Anticommuting sets for a compass model in a field on an infinite zigzag ladder

Each site has a spin ½ with Pauli matrices X, Y, Z, and a string is a product of these. H is the sum of h over all shifts of the site numbers by multiples of 2. Enclose the ground-state energy per cell, e₀, for
  (a) h = 3Z₁Z₂ + 3Y₁Y₃ + 3X₂X₃ + 3Y₂Y₄ − Z₁ − Z₂
  (b) h = −2Z₁Z₂ − 2X₁X₃ − Y₂Y₃ − 2X₂X₄ − Z₁ − Z₂

Bounds are rounded outwards (lower ones down, upper ones up). Percentages come from the rounded numbers as printed.

(a) Giving each term its own lowest eigenvalue, e₀ ≥ −14. After averaging the state over shifts, a string and its shifts have the same mean. These terms anticommute:
  Z₁Z₂ with Y₁Y₃, X₂X₃, Y₂Y₄
  Y₁Y₃ with X₂X₃, Z₁, Z₃Z₄, Z₃
  X₂X₃ with Y₂Y₄, Z₂, Z₃Z₄, Y₃Y₅, Z₃
  Y₂Y₄ with Z₂, Z₃Z₄, X₄X₅, Z₄
A sum Σ aP of mutually anticommuting strings squares to Σ a², so it is at least −√(Σ a²). Splitting the terms into such groups,
  −Z₂ + 3Y₂Y₄ ≥ −√(1 + 9) = −√10
  3Z₁Z₂ + 3X₂X₃ + 3Y₁Y₃ ≥ −√(9 + 9 + 9) = −3√3
  −Z₁ ≥ −1
and e₀ ≥ −1 − 3√3 − √10 ≥ −9.3585.

Putting a = ⟨P⟩ gives Σ⟨P⟩² ≤ 1 on any such set. These inequalities can be added with weights, even where the sets overlap. The weighted sets
  3 × {Z₁Z₂, Y₁Y₃, X₂X₃}
  2 × {Y₁Y₃, X₂X₃, Z₃}
  3 × {Z₁Z₂, X₂X₃, Y₂Y₄}
  2 × {X₂X₃, Y₂Y₄, Z₂}
add up to 6⟨Z₁Z₂⟩² + 5⟨Y₁Y₃⟩² + 10⟨X₂X₃⟩² + 5⟨Y₂Y₄⟩² + 2⟨Z₁⟩² + 2⟨Z₂⟩² ≤ 10. By Cauchy–Schwarz, with each squared coupling divided by its coefficient in that sum,
  ⟨h⟩² ≤ 10·(9/6 + 9/5 + 9/10 + 9/5 + 1/2 + 1/2) = 70,
so e₀ ≥ −√70 ≥ −8.3667.

For an upper bound, take these blocks side by side (unnormalized, with Z = 1 on ↑), repeated every four sites:
  −3i|↑↑⟩ − 3|↑↓⟩ + 3|↓↑⟩ − 2i|↓↓⟩ on sites 2 and 3, with ⟨Y₂⟩ = 30/31, ⟨Z₂⟩ = ⟨Z₃⟩ = 5/31, ⟨Y₃⟩ = −30/31, ⟨X₂X₃⟩ = −6/31
  5i|↑↑⟩ − 6|↑↓⟩ + 6|↓↑⟩ + 4i|↓↓⟩ on sites 4 and 5, with ⟨Y₄⟩ = −108/113, ⟨Z₄⟩ = ⟨Z₅⟩ = 9/113, ⟨Y₅⟩ = 108/113, ⟨X₄X₅⟩ = −32/113
A term's mean is the product of its parts' means in the blocks. The terms of h and of its shift by 2 give e₀ ≤ [3·(9/113)·(5/31) + 3·(108/113)·(−30/31) + 3·(−6/31) + 3·(30/31)·(−108/113) − 9/113 − 5/31 + 3·(5/31)·(9/113) + 3·(−30/31)·(108/113) + 3·(−32/113) + 3·(−108/113)·(30/31) − 5/31 − 9/113]/2 ≤ −6.4670.

Hence −8.3667 ≤ e₀ ≤ −6.4670, a gap of 29% of the trial energy's depth below the spectrum's mean (at 0). A ring of 12 sites gives −6.853 (uncertified).

(b) Term by term, e₀ ≥ −9. These terms anticommute:
  Z₁Z₂ with X₁X₃, Y₂Y₃, X₂X₄
  X₁X₃ with Y₂Y₃, Z₁, Z₃Z₄, Z₃
  Y₂Y₃ with X₂X₄, Z₂, Z₃Z₄, X₃X₅, Z₃
  X₂X₄ with Z₂, Z₃Z₄, Y₄Y₅, Z₄
Grouping the terms,
  −Z₂ − 2X₂X₄ ≥ −√(1 + 4) = −√5
  −2Z₁Z₂ − 2X₁X₃ − Y₂Y₃ ≥ −√(4 + 4 + 1) = −3
  −Z₁ ≥ −1
and e₀ ≥ −4 − √5 ≥ −6.2361.

The weighted sets
  1 × {Z₁Z₂, X₁X₃, Y₂Y₃}
  1 × {X₁X₃, Y₂Y₃, Z₃}
  1 × {Z₁Z₂, Y₂Y₃, X₂X₄}
  1 × {Y₂Y₃, X₂X₄, Z₂}
add up to 2⟨Z₁Z₂⟩² + 2⟨X₁X₃⟩² + 4⟨Y₂Y₃⟩² + 2⟨X₂X₄⟩² + ⟨Z₁⟩² + ⟨Z₂⟩² ≤ 4. By Cauchy–Schwarz,
  ⟨h⟩² ≤ 4·(4/2 + 4/2 + 1/4 + 4/2 + 1 + 1) = 33,
so e₀ ≥ −√33 ≥ −5.7446.

For an upper bound, take the state, repeated every two sites:
  2|↑↑⟩ − |↑↓⟩ + |↓↑⟩ − |↓↓⟩ on sites 1 and 2, with ⟨X₁⟩ = 6/7, ⟨Y₁⟩ = ⟨Y₂⟩ = 0, ⟨Z₁⟩ = ⟨Z₂⟩ = ⟨Z₁Z₂⟩ = 3/7, ⟨X₂⟩ = −6/7
This gives ⟨h⟩ = −2·(3/7) − 2·(6/7)·(6/7) − 2·(−6/7)·(−6/7) − 3/7 − 3/7 = −228/49 ≤ −4.6530.

Hence −5.7446 ≤ e₀ ≤ −4.6530, a gap of 23% of the trial energy's depth below the spectrum's mean (at 0). A ring of 12 sites gives −4.899.